He⁺ in a hard sphere with a rhombic field and an axial octupole

In atomic units and without spin, H = ½p² − 2/r + (x² − y²) + 0.09(2z³ − 3x²z − 3y²z) in the continuum ball r < 2, with ψ = 0 at its wall. Enclose E, the lowest level with L_z ≡ 0 mod 2 and even parity in y. Levels are counted within that sector.

Bounds are rounded outwards (lower ones and floors down, upper ones up). Gaps come from the printed numbers.

Split off U = (x² − y²) + 0.09(2z³ − 3x²z − 3y²z), which is at least −4 − 1.44 = −5.44 in the ball. The rest separates, and local energies bound its first levels:
level | orbital (m) | at least | with U = −5.44
1 | 1s | −1.934 | −7.374
2 | 2p (0) | 0.574 | −4.866
3 | 2s | 1.680 | −3.760
4 | 3d (0) | 2.485 | −2.955
5 | 3d (2) | 2.485 | −2.955
6 | 4f (0) | 4.572 | −0.868
7 | 4f (2) | 4.572 | −0.868
8 | 3p (0) | 5.046 | −0.394
9 | 5g (0) | 6.919 | 1.479

Try f = (2 − r)Y(0, 0), where Y(ℓ, m) are normalized spherical harmonics with Condon–Shortley signs, taken real and going as cos mφ.
  (x² − y²)Y(0, 0) = r²[(2√15/15)Y(2, 2)], and ⟨r²⟩ = 8/7.
  (2z³ − 3x²z − 3y²z)Y(0, 0) = r³[(2√7/7)Y(3, 0)], and ⟨r³⟩ = 10/7.
With ⟨½p²⟩ = 5/4 and ⟨1/r⟩ = 5/4, E ≤ 1.25 − 2.5 ≤ −1.250, and the variance is 3.338. Temple's bound E ≥ ⟨H⟩ − variance/(ρ − ⟨H⟩) needs a floor ρ under level 2 but above ⟨H⟩, and −4.866 is too low.

To raise it, replace U by sU − 5.44(1 − s), so that every level rises with s. A floor ρ for one level then stays valid at larger s. There, each negative root of (H − ρ)v = μ(H − ρ)²v in a basis gives a floor ρ + 1/μ for one of the levels below (Lehmann). With 308 polynomials, and each s chosen beforehand from their Ritz values:
s | floor used | new floors, from level 1 | seconds, given the matrices
0.3 | 1.479 for level 9 | −5.745, −3.241, −2.193, −1.462, −1.142, 0.552, 0.929, 1.271 | 0.04
0.35 | 0.929 for level 7 | −5.474, −2.971, −1.944, −1.208, −0.838, 0.786 | 0.03
0.6 | 0.786 for level 6 | −4.124, −1.629, −0.740, 0.081, 0.687 | 0.03
0.7 | 0.687 for level 5 | −3.585, −1.095, −0.273, 0.603 | 0.03
0.85 | 0.603 for level 4 | −2.779, −0.297, 0.415 | 0.03
0.95 | 0.415 for level 3 | −2.242, 0.233 | 0.03
With ρ = 0.233 as the floor for level 2, the single function f gives about −1.2500 − 3.338/1.483, so E ≥ −3.6. Four orthogonal functions, each normalized, do better:
function | row of H | row of H² | coefficient
(2 − r)Y(0, 0) | −1.25, 1.32, 0.71, 0 | 4.90, 0.56, 2.14, 2.06 | 15
(2 − r)(r − 1)Y(0, 0) | 1.32, 1.75, 0.75, 0.52 | 0.56, 15.75, 6.60, 10.24 | −2
r²(2 − r)Y(2, 2) | 0.71, 0.75, 3.00, 1.99 | 2.14, 6.60, 20.87, 51.42 | −3
r²(2 − r)(r − 7/5)Y(2, 2) | 0, 0.52, 1.99, 10.21 | 2.06, 10.24, 51.42, 216.81 | 1
That mixture has ⟨H⟩ ≈ −385.16/239 ≈ −1.61, ⟨H²⟩ ≈ 1135.46/239 ≈ 4.75 and variance 2.16, so −2.8 ≤ E ≤ −1.6.

Lehmann's lower bound is Temple's for the best mixture. Here it and Ritz's upper bound use polynomials in r, x, y and z that vanish at the wall, and Δ ≈ 2.47 is the distance to level 2.
degree | functions | Lehmann from 0.233 | Ritz | gap/Δ | seconds, given the matrices
1 | 1 | −3.6 | −1.2 | 0.97 | 0.004
2 | 3 | −3.0 | −1.7 | 0.53 | 0.004
3 | 7 | −2.35 | −1.94 | 0.17 | 0.004
4 | 13 | −2.010 | −1.971 | 0.016 | 0.004
5 | 22 | −1.9772 | −1.9738 | 0.0014 | 0.004
7 | 50 | −1.974116 | −1.974087 | 1.2e-5 | 0.006
9 | 95 | −1.97408947 | −1.97408923 | 9.7e-8 | 0.01
The first floor, −4.866, is below E itself.

The best function has ⟨x² − y²⟩ ≈ −0.0859 (f has 0) and ⟨2z³ − 3x²z − 3y²z⟩ ≈ −0.0184 (f has 0), and its largest weights are 0.9900 on Y(0, 0), 0.0096 on Y(2, 2), 1.5e-4 on Y(2, 0), 1.2e-4 on Y(3, 0) and 7.7e-5 on Y(4, 4) (uncertified).

Scaling the applied fields:
factor | steps in s | level 2's floor before | after | lower | upper
0.1 | 1 | 0.030 | 0.573 | −1.93345 | −1.93344
0.3 | 2 | −1.058 | 0.567 | −1.93655 | −1.93654
0.7 | 5 | −3.234 | 0.350 | −1.95250 | −1.95249
1 | 6 | −4.866 | 0.233 | −1.97409 | −1.97408
1.3 | 6 | −6.498 | −1.611 | −2.00580 | −2.00579